Two strictly correlated electrons in a nanocrystal of 12 cubes

In continuous space, the density ρ is constant on unit cubes, listed with their lowest corners: A (0,0,0) 0.1, B (1,0,0) 0.2, C (0,1,0) 0.2, D (1,1,0) 0.3, E (0,2,0) 0.1, F (1,2,0) 0.1, G (0,0,1) 0.1, H (1,0,1) 0.2, J (2,0,1) 0.3, K (0,1,1) 0.1, L (1,1,1) 0.2, M (0,0,2) 0.1. Pairs at distance d repel with w = 1/d. V is the least mean repulsion of any plan, a joint distribution of the 2 positions with density ρ.

Bounds on V are rounded outwards (lower ones down, upper ones up). Gaps come from the printed numbers.

With ∫rρ = (2.6, 2.2, 2.1) and ∫r²ρ = 11.00, the mean d² of a pair is at most 2(11.00 − 16.01/2) = 5.99, which would need a fixed centre of mass. As w is falling and convex in d², V ≥ 0.408.

A plan on cell centres becomes a continuous one, with the same distances, when all particles slide together across their cells. This one gives V ≤ 0.510:
probability | cells | d² | repulsion, rounded
0.1 | AL | 3 | 0.577
0.1 | BK | 3 | 0.577
0.1 | BL | 2 | 0.707
0.2 | CJ | 6 | 0.408
0.1 | DG | 3 | 0.577
0.1 | DJ | 3 | 0.577
0.1 | DM | 6 | 0.408
0.1 | EH | 6 | 0.408
0.1 | FH | 5 | 0.447

For a lower bound, take any plan and round each coordinate up or down at random, independently and without bias, to a mesh of spacing h. That adds a variance of h²/6 on average, so if w″ ≤ κ the repulsion rises by at most κh²/6 for each pair and axis, or κh²/2 in all. Lowering 1/d to (3c² − d²)/(2c³) for d < c makes κ = 2/c³. Whatever the plan, each cell's weight goes equally to its corners, giving node occupations m. So for any potential u on the nodes, the rounded plan costs at least the mesh bound, Σmu + min(repulsion − Σu), minimized over all their configurations. For h = 1 and c = 2.5, with an optimal u rounded:
y = 0, z = 0, x = 0, 1, 2: m = 0.0125, 0.0375, 0.025; u = 0.045, 0.104, 0.083
y = 1, z = 0, x = 0, 1, 2: m = 0.0375, 0.1, 0.0625; u = 0.074, 0.16, 0.128
y = 2, z = 0, x = 0, 1, 2: m = 0.0375, 0.0875, 0.05; u = 0.053, 0.116, 0.096
y = 3, z = 0, x = 0, 1, 2: m = 0.0125, 0.025, 0.0125; u = 0, 0.036, 0.021
y = 0, z = 1, x = 0, 1, 2, 3: m = 0.025, 0.075, 0.0875, 0.0375; u = 0.065, 0.15, 0.118, 0.032
y = 1, z = 1, x = 0, 1, 2, 3: m = 0.0625, 0.175, 0.15, 0.0375; u = 0.123, 0.235, 0.203, 0.08
y = 2, z = 1, x = 0, 1, 2: m = 0.05, 0.125, 0.075; u = 0.104, 0.191, 0.158
y = 3, z = 1, x = 0, 1, 2: m = 0.0125, 0.025, 0.0125; u = 0.02, 0.053, 0.036
y = 0, z = 2, x = 0, 1, 2, 3: m = 0.025, 0.05, 0.0625, 0.0375; u = 0.045, 0.107, 0.086, 0.012
y = 1, z = 2, x = 0, 1, 2, 3: m = 0.0375, 0.0875, 0.0875, 0.0375; u = 0.095, 0.181, 0.149, 0.063
y = 2, z = 2, x = 0, 1, 2: m = 0.0125, 0.0375, 0.025; u = 0.075, 0.119, 0.099
y = 0, z = 3, x = 0, 1: m = 0.0125, 0.0125; u = 0, 0.026
y = 1, z = 3, x = 0, 1: m = 0.0125, 0.0125; u = 0.019, 0.043
Rounded down, Σmu is 0.2571 and the minimum is 0.13, with particles at (1, 1, 1) and (1, 1, 1).

Finer meshes, with upper bounds from sliding plans across cells of side h (the best of which stands for V in gap/V), give
h | nodes | c | mesh bound | κh²/2, rounded up | V ≥ | V ≤ | gap/V | time
1 | 41 | 2.5 | 0.387 | 0.064 | 0.323 | 0.510 | 42% | 0.02 s
1/2 | 191 | 2.3 | 0.421 | 0.021 | 0.400 | 0.460 | 13% | 0.07 s
1/3 | 523 | 2.2 | 0.4312 | 0.0105 | 0.4207 | 0.4498 | 6.5% | 0.4 s
1/4 | 1109 | 2.1 | 0.4361 | 0.0068 | 0.4293 | 0.4467 | 3.9% | 2 s

Averages over the finest plan (uncertified):
one electron in | its partner's position | distance
A, around (0.5, 0.5, 0.5) | (2.0, 1.4, 1.4) | 2.2
B, around (1.5, 0.5, 0.5) | (1.0, 1.9, 1.5) | 2.2
C, around (0.5, 1.5, 0.5) | (2.3, 0.6, 1.5) | 2.4
D, around (1.5, 1.5, 0.5) | (1.1, 0.4, 1.9) | 2.2
E, around (0.5, 2.5, 0.5) | (1.6, 0.6, 1.1) | 2.4
F, around (1.5, 2.5, 0.5) | (1.2, 0.5, 1.2) | 2.3
G, around (0.5, 0.5, 1.5) | (1.9, 1.7, 0.6) | 2.2
H, around (1.5, 0.5, 1.5) | (1.0, 2.1, 0.3) | 2.3
J, around (2.5, 0.5, 1.5) | (0.7, 1.4, 0.7) | 2.3
K, around (0.5, 1.5, 1.5) | (2.1, 0.6, 0.7) | 2.2
L, around (1.5, 1.5, 1.5) | (1.0, 0.6, 0.4) | 2.1
M, around (0.5, 0.5, 2.5) | (1.5, 1.3, 0.6) | 2.4